7 repelling beads joined by 10 springs

Classical beads a to g move in three dimensions. Each of the springs ab, ae, af, bc, cd, cf, cg, de, df, ef has the energy r²/2, and each of the 21 pairs of beads adds 1/r², r being their distance. Springs can cross. Enclose the lowest energy E₀.

Bounds are rounded outwards (lower ones down, upper ones up), the best c down, and energies in other dimensions up. Gaps come from the printed bounds.

For any w > 0, 1/r² ≥ m(w) − wr²/2 with m = √(2w), and equality at w = 2/r⁴. Giving each pair a weight w leaves Σ m(w) plus a quadratic form in the positions, with the matrix Ω = L − L(w), where L is the springs' graph Laplacian and L(w) that of the weights. So Ω ⪰ 0 proves E₀ ≥ Σ m(w).

Equal weights. The degrees are 3, 2, 4, 3, 3, 4, 1, and det(λ − L) = λ(λ⁶ − 20λ⁵ + 158λ⁴ − 624λ³ + 1280λ² − 1268λ + 462). Its lowest nonzero root, 0.8478, must cover the eigenvalue 7w of L(w), so w = 0.1211 (rounded down) and E₀ ≥ 10.33.

Paths. There are 10, 9, 2 pairs at graph distances D = 1, 2, 3. Try w = c/D⁴. By Cauchy–Schwarz a pair's r² is at most D times the sum of r² along a shortest path, so it loads each spring there by c/D³, shared equally among such paths. The eight heaviest loads, divided by c, are
cg: 1 + 3/8 + 2/27 = 1.4491
bc: 1 + 3/8 + (1/2)/27 = 1.3935
cf: 1 + (5/2)/8 + 1/27 = 1.3495
cd: 1 + (5/2)/8 + (1/2)/27 = 1.331
ab: 1 + 2/8 + (1/2)/27 = 1.2685
af: 1 + (3/2)/8 + (1/2)/27 = 1.206
ae: 1 + (3/2)/8 = 1.1875
de: 1 + 1/8 + (1/2)/27 = 1.1435
Loads up to 1 keep Ω ⪰ 0, so c ≈ 0.6901. The unrounded c gives m ≈ 1.1748, 0.2937, 0.1305 and E₀ ≥ 14.65. Testing Ω directly allows c = 0.7689, for 15.46.

Free weights. E is convex in the Gram matrix of the beads, so its minimum in 6 dimensions is easy to find, and its unrounded distances give the best w, here rounded down.
pairs | D | r | w | m
ab | 1 | 1.314 | 0.671 | 1.1584
ae | 1 | 1.284 | 0.735 | 1.2124
af | 1 | 1.253 | 0.81 | 1.2728
bc | 1 | 1.378 | 0.554 | 1.0526
cd | 1 | 1.343 | 0.615 | 1.1091
cf | 1 | 1.306 | 0.687 | 1.1722
cg | 1 | 1.334 | 0.632 | 1.1243
de | 1 | 1.285 | 0.732 | 1.2100
df | 1 | 1.167 | 1.07 | 1.4629
ef | 1 | 1.183 | 1.02 | 1.4283
ac | 2 | 1.922 | 0.146 | 0.5404
ad | 2 | 1.982 | 0.129 | 0.5079
bd | 2 | 2.241 | 0.0792 | 0.3980
be | 2 | 2.262 | 0.0764 | 0.3909
bf | 2 | 1.746 | 0.215 | 0.6557
bg | 2 | 2.344 | 0.0662 | 0.3639
ce | 2 | 2.111 | 0.1 | 0.4472
dg | 2 | 2.387 | 0.0616 | 0.3510
fg | 2 | 2.545 | 0.0476 | 0.3085
ag | 3 | 3.215 | 0.0187 | 0.1934
eg | 3 | 3.404 | 0.0149 | 0.1726
Ω has the diagonal 0.49, 0.338, 1.266, 0.313, 0.322, 0.15, 0.159, and exact elimination finds only the positive pivots 0.490, 0.117, 0.191, 0.02, 0.007, 0.001. So E₀ ≥ 16.532. Weights of 14 digits (<0.01 s) give 16.546392, and with the best of 150 descents in 3D,
16.546392 ≤ E₀ ≤ 16.546393.

Relative to the upper bound, the gap is 38% with equal weights, 11% with paths, 6.6% with the best c and under 0.0001% with free weights. The relaxed optimum spans 3 dimensions (numerically), with Σx² = 7.82, 3.35, 0.466 along its principal axes. The best energies found in 1D (24.3888) and in 2D (16.7368) obey the same bound.